Do the charges −1, −1.05 and 1.1 bind at masses 1, 1 and 1?

In the 3D continuum (ħ = 1), three particles with masses 1, 1 and 1 and charges −1, −1.05 and 1.1 have
H = p₁²/2 + p₂²/2 + p₃²/2 + 1.05/r₁₂ − 1.1/r₁₃ − 1.155/r₂₃.
E is the bottom of the spectrum at zero total momentum, with no exchange symmetry imposed.

Final and intermediate bounds are rounded outwards (lower ones down, upper ones up), with their coefficients rounded in the safe direction and the limit on ε down. Percentages come from the printed numbers.

1. The threshold. The atom 13 has reduced mass 1/2 and energy −0.3025 and the atom 23 has reduced mass 1/2 and energy −0.33350625, so binding means E < −0.33350625. Far away, particle 1 feels −1/(20r), which guarantees some binding but not how much.

2. One exponential. Any state's mean energy bounds E from above. Put r₁₂ = x + y, r₁₃ = x + z, r₂₃ = y + z, with volume r₁₂r₁₃r₂₃ dx dy dz. For the weight exp(−αx − βy − γz), let Π = αβγ. In units of 1/Π³, the overlap (the integral of 1) is 2(α + β + γ)(αβ + αγ + βγ) − 4Π, and the integral of 1/r₁₂ is 2α²β² + (α + β + γ)Π. By parts, ψ = e^(−F) has ⟨p²⟩ = ⟨∇²F⟩/2. Between two exponentials with exponents a, b and a′, b′ at a particle, its p² gives (a + b)(a′ + b′) − (ab′ + a′b)(1 − cos θ), with θ the angle there, and the integral of 1 − cos θ₁ is 4α²(β + γ). Take ψ = exp(−r₁₃/2 − 11r₂₃/2).
ψ² has (α, β, γ) = (1, 11, 12), Π = 132 and overlap 2·24·155 − 4·132 = 6912. 1/r₁₂ gives 2·11² + 3168 = 3410, 1/r₁₃ gives 2·12² + 3168 = 3456 and 1/r₂₃ gives 2·132² + 3168 = 38016.
Then p₁² gives (1/2)·3456 = 1728, p₂² gives (11/2)·38016 = 209088 and p₃² gives (1/2)·3456 + (11/2)·38016 = 210816. The kinetic energy is (1/2)·1728 + (1/2)·209088 + (1/2)·210816 = 210816 and the net attraction is −1.05·3410 + 1.1·3456 + 1.155·38016 = 44129.58.
Multiplying the exponents by λ gives ⟨H⟩ ≤ 30.5λ² − 6.38448λ. At λ ≈ 0.1047, E ≤ −6.38448²/(4·30.5) ≤ −0.33411. That is 0.18% below −0.33350625.

3. Two exponentials. Take ψ = φ + 0.9χ, with φ = exp(−8r₁₃ − 3r₂₃) and χ = exp(−2r₁₃ − 8r₂₃).
φ² has (α, β, γ) = (16, 6, 22), Π = 2112 and overlap 2·44·580 − 4·2112 = 42592. 1/r₁₂ gives 2·96² + 92928 = 111360, 1/r₁₃ gives 2·352² + 92928 = 340736 and 1/r₂₃ gives 2·132² + 92928 = 127776.
Then p₁² gives 8·340736 = 2725888, p₂² gives 3·127776 = 383328 and p₃² gives 8·340736 + 3·127776 = 3109216. The kinetic energy is (1/2)·2725888 + (1/2)·383328 + (1/2)·3109216 = 3109216 and the net attraction is −1.05·111360 + 1.1·340736 + 1.155·127776 = 405462.88.
φχ has (α, β, γ) = (10, 11, 21), Π = 2310 and overlap 2·42·551 − 4·2310 = 37044. 1/r₁₂ gives 2·110² + 97020 = 121220, 1/r₁₃ gives 2·210² + 97020 = 185220 and 1/r₂₃ gives 2·231² + 97020 = 203742. The three 1 − cos θ give 12800, 15004 and 37044.
Then p₁² gives 16·37044 = 592704, p₂² gives 24·37044 = 889056 and p₃² gives 110·37044 − 70·37044 = 1481760. The kinetic energy is (1/2)·592704 + (1/2)·889056 + (1/2)·1481760 = 1481760 and the net attraction is −1.05·121220 + 1.1·185220 + 1.155·203742 = 311783.01.
χ² has (α, β, γ) = (4, 16, 20), Π = 1280 and overlap 2·40·464 − 4·1280 = 32000. 1/r₁₂ gives 2·64² + 51200 = 59392, 1/r₁₃ gives 2·80² + 51200 = 64000 and 1/r₂₃ gives 2·320² + 51200 = 256000.
Then p₁² gives 2·64000 = 128000, p₂² gives 8·256000 = 2048000 and p₃² gives 2·64000 + 8·256000 = 2176000. The kinetic energy is (1/2)·128000 + (1/2)·2048000 + (1/2)·2176000 = 2176000 and the net attraction is −1.05·59392 + 1.1·64000 + 1.155·256000 = 303718.4.
Relative to φ², the other two have the weights 1.8·(32/35)³ ≈ 1.375683 and 0.81·(33/20)³ ≈ 3.638621. The sums are about 209988.7 for the norm, 13065290 for the kinetic energy and 1939494 for the attraction.
Multiplying the exponents by λ gives ⟨H⟩ ≤ 62.2191λ² − 9.23618λ. At λ ≈ 0.07422, E ≤ −9.23618²/(4·62.2191) ≤ −0.34276.

Result: E ≤ −0.34276. The system is bound by at least 0.34276 − 0.33350625 ≥ 0.00925, or about 2.8% of the atom's binding energy. A large basis gives −0.34931 (uncertified), so the proof finds about 59% of the binding.
Step 3's state has ⟨1/r₁₂⟩ ≤ 0.175, ⟨1/r₁₃⟩ ≈ 0.293 and ⟨1/r₂₃⟩ ≈ 0.473. So it stays below −0.33350625 while the coefficient of 1/r₁₂ is under 1.05 + 0.00925/0.175 ≥ 1.102.

Second case. Three particles with masses 1, 1 and 1 and charges −1, −1 and 1.2 have
H = p₁²/2 + p₂²/2 + p₃²/2 + 1/r₁₂ − 1.2/r₁₃ − 1.2/r₂₃.

1. The threshold. The atom 13 has reduced mass 1/2 and energy −0.36, so binding means E < −0.36. Far away, particle 2 feels −1/(5r), which guarantees some binding but not how much.

2. One exponential. Take ψ = exp(r₁₂/2 − 6r₁₃ − 6r₂₃).
ψ² has (α, β, γ) = (11, 11, 24), Π = 2904 and overlap 2·46·649 − 4·2904 = 48092. 1/r₁₂ gives 2·121² + 133584 = 162866, 1/r₁₃ gives 2·264² + 133584 = 272976 and 1/r₂₃ gives 2·264² + 133584 = 272976.
Then p₁² gives −(1/2)·162866 + 6·272976 = 1556423, p₂² gives −(1/2)·162866 + 6·272976 = 1556423 and p₃² gives 6·272976 + 6·272976 = 3275712. The kinetic energy is (1/2)·1556423 + (1/2)·1556423 + (1/2)·3275712 = 3194279 and the net attraction is −162866 + 1.2·272976 + 1.2·272976 = 492276.4.
Multiplying the exponents by λ gives ⟨H⟩ ≤ 66.4202λ² − 10.2361λ. At λ ≈ 0.07706, E ≤ −10.2361²/(4·66.4202) ≤ −0.39437. That is 9.5% below −0.36.

3. Two exponentials. Take ψ = φ + χ, with φ = exp(−5r₁₃ − 2r₂₃) and χ = exp(−2r₁₃ − 5r₂₃).
φ² has (α, β, γ) = (10, 4, 14), Π = 560 and overlap 2·28·236 − 4·560 = 10976. 1/r₁₂ gives 2·40² + 15680 = 18880, 1/r₁₃ gives 2·140² + 15680 = 54880 and 1/r₂₃ gives 2·56² + 15680 = 21952.
Then p₁² gives 5·54880 = 274400, p₂² gives 2·21952 = 43904 and p₃² gives 5·54880 + 2·21952 = 318304. The kinetic energy is (1/2)·274400 + (1/2)·43904 + (1/2)·318304 = 318304 and the net attraction is −18880 + 1.2·54880 + 1.2·21952 = 73318.4.
φχ has (α, β, γ) = (7, 7, 14), Π = 686 and overlap 2·28·245 − 4·686 = 10976. 1/r₁₂ gives 2·49² + 19208 = 24010, 1/r₁₃ gives 2·98² + 19208 = 38416 and 1/r₂₃ gives 2·98² + 19208 = 38416. The three 1 − cos θ give 4116, 4116 and 10976.
Then p₁² gives 10·10976 = 109760, p₂² gives 10·10976 = 109760 and p₃² gives 49·10976 − 29·10976 = 219520. The kinetic energy is (1/2)·109760 + (1/2)·109760 + (1/2)·219520 = 219520 and the net attraction is −24010 + 1.2·38416 + 1.2·38416 = 68188.4.
χ² mirrors φ², so φχ counts with the relative weight (40/49)³ ≈ 0.5439910. The sums are about 16946.85 for the norm, 437720.9 for the kinetic energy and 110412.3 for the attraction.
Multiplying the exponents by λ gives ⟨H⟩ ≤ 25.8291λ² − 6.51521λ. At λ ≈ 0.1261, E ≤ −6.51521²/(4·25.8291) ≤ −0.41085.

Result: E ≤ −0.41085. The system is bound by at least 0.41085 − 0.36 = 0.05085, or about 14.1% of the atom's binding energy. A large basis gives −0.41948 (uncertified), so the proof finds about 85% of the binding.
Step 3's state has ⟨1/r₁₂⟩ ≤ 0.238, ⟨1/r₁₃⟩ ≈ 0.441 and ⟨1/r₂₃⟩ ≈ 0.441. So it stays below −0.36 while the coefficient of 1/r₁₂ is under 1 + 0.05085/0.238 ≥ 1.21. Its symmetry also makes ⟨H⟩ the same for the inverse masses 1 ± ε, whose threshold is −0.72/(2 − ε). Since 2 − 0.72/0.41085 > 0.24, those bind for all ε ≤ 0.24.